Ground-state bootstrap of a Kerr oscillator and one linear mode with two-photon driving

Bosonic modes a and b have, with no cut-off on the number of quanta,
  H = a†²a² − a†a + 0.25(a†² + a²) + 2b†b + (a†b† + ab).
Bound its lowest eigenvalue E₀ on both sides.

Bounds, including derived ones, are rounded outwards (lower ones down, upper ones up). Widths, growth factors and percentages come from the printed numbers, and keep two significant digits.

Means are taken in a ground state, averaged over (a, b) → (−a, −b) and complex conjugation, so they are real. The equations of motion are
  [a, H] = 2a†a² + 0.5a† − a + b†
  [b, H] = a† + 2b
Stationarity, ⟨[O, H]⟩ = 0, gives
  O = a²: 4⟨a†a³⟩ + ⟨a†a⟩ + 2⟨b†a⟩ + 0.5 = 0
  O = a†b: −2⟨a†b†a²⟩ + ⟨a²⟩ − 0.5⟨ab⟩ + 3⟨b†a⟩ − ⟨b²⟩ = 0
  O = ab: 2⟨a†a²b⟩ + ⟨a†a⟩ + ⟨ab⟩ + 0.5⟨b†a⟩ + ⟨b†b⟩ + 1 = 0
  O = b²: 2⟨b†a⟩ + 4⟨b²⟩ = 0
No operator lowers the ground energy, so ⟨O†[H, O]⟩ ≥ 0:
  O = a: −2⟨a†²a²⟩ − 0.5⟨a²⟩ + ⟨a†a⟩ − ⟨ab⟩ ≥ 0
  O = a†: 2⟨a†²a²⟩ + 0.5⟨a²⟩ + 3⟨a†a⟩ + ⟨ab⟩ − 1 ≥ 0
  O = b: −⟨ab⟩ − 2⟨b†b⟩ ≥ 0
  O = b†: ⟨ab⟩ + 2⟨b†b⟩ + 2 ≥ 0
  O = a†a: −⟨a²⟩ − ⟨ab⟩ ≥ 0
  O = a†b: 2⟨a†²b†a²b⟩ − ⟨a†a²b⟩ + 0.5⟨b†a²b⟩ + ⟨a†b†ab⟩ + ⟨b†ab²⟩ − 2⟨ab⟩ − 3⟨b†b⟩ ≥ 0

For a short certificate, H equals −2.26 + Σ v†Gv, where the positive pivots of G's Gaussian elimination show that it is a sum of squares:
  v = (a², a†a, a†², 1), G = [0.0748, −0.0995, 0, 0.178; −0.0995, 0.912, 0.0995, −1.2329; 0, 0.0995, 0.0132, −0.127; 0.178, −1.2329, −0.127, 1.7326], pivots ≈ 0.075, 0.78, 5.0×10⁻⁴, 0.036
    v†Gv = a†²a² + 0.25(a†² + a²) − 1.501a†a + 1.759
  v = (b, a†), G = [2, 1; 1, 0.501], pivots ≈ 2.0, 0.0010
    v†Gv = 0.501a†a + (a†b† + ab) + 2b†b + 0.501
So E₀ ≥ −2.26. With squares only, the optimum has ⟨(a†a − 1)(a†a − 2)⟩ = −0.098, which no whole number of quanta allows. Imposing (a†a − 1)(a†a − 2) ≥ 0 and (a†a − 2)(a†a − 3) ≥ 0, chosen near the mean number of quanta that diagonalization gives, closes 4.6% of its distance from the best upper bound found below.

By themselves, squares O†O with O above weight 2 add nothing, since their leading terms can't cancel. They count in the rows that impose both ⟨O†O⟩ ≥ 0 and ⟨O†[H, O]⟩ ≥ 0, which do not use the products. The weights are 1 for a and 2 for b. The table has the least and greatest ⟨H⟩ that the constraints allow, for all O up to a weight, from exactly checked semidefinite duals. The width between them is relative to 0.800, the best upper bound's gain over the best coherent state, whose energy is about −1.

constraints | free moments | lower | upper | width | seconds
squares only | 9 | −2.218 | none | — | 0.01
squares and such products | 9 | −2.199 | none | — | 0.02
both, weight 2 | 9 | −2.218 | −0.842 | 1.7 | 0.03
both, weight 3 | 20 | −1.865 | −1.237 | 0.79 | 0.06
both, weight 4 | 35 | −1.80080 | −1.603 | 0.25 | 0.2
both, weight 5 | 58 | −1.80042625 | −1.80031 | 1.5×10⁻⁴ | 0.9
both, weight 6 | 86 | −1.800425872 | −1.800425853 | 2.4×10⁻⁸ | 4

A trial state with 30 oscillator states a mode gives E₀ ≤ −1.800425871. With constraints left out at weight 5, each bound's distance from the opposite end of the best interval, [−1.800425872, −1.800425871], grows by the factor in brackets:

restriction | lower | upper
O above weight 2 only annihilates | −1.932 (×3.5×10⁵) | −1.112 (×5900)
O above weight 2 has at most one creation operator | −1.80072 (×780) | −1.645 (×1300)
no O above weight 2 mixes modes | −1.811 (×28000) | −1.387 (×3600)
⟨O†[H, O]⟩ ≥ 0 only to weight 4, stationarity kept | −1.8004315 (×15) | −1.786 (×120)
⟨O†O⟩ only to weight 4 | −1.8004277 (×4.8) | −1.7994 (×8.9)

With ⟨H⟩ at most the trial state's energy, the constraints bound other means, beside uncertified values.

mean of | certified at weight 5 | an optimum with squares only
a†a | [1.27949, 1.27951] | 1.35
b†b | [0.24421, 0.24422] | 0.59
a†²a² | [0.67831, 0.67832] | 0.60
a†² + a² | [−0.92161, −0.92160] | −1.17
a†b + b†a | [0.46380, 0.46382] | 0.59
a†b† + ab | [−1.45727, −1.45725] | −2.35
a†b†ab | [0.53386, 0.53387] | not fixed

The best coherent state, rounded to a = −i and b = −0.5i, gives E₀ ≤ −1.000. On the Fock states |1, 0⟩, |2, 1⟩, |3, 0⟩, |3, 2⟩, |4, 1⟩,
  H = [−1, √2, 0.25√6, 0, 0; √2, 2, 0, √6, 0.5√3; 0.25√6, 0, 3, 0, 2; 0, √6, 0, 7, 0; 0, 0.5√3, 2, 0, 10],
and the vector (1, −0.48, −0.15, 0.13, 0.06) gives E₀ ≤ −1.767. The ratio ⟨a†²a²⟩/⟨a†a⟩² is in [0.4143, 0.4144], so the number distribution is narrower than Poisson's. The covariance of a†a and b†b is positive, in [0.22137, 0.22141].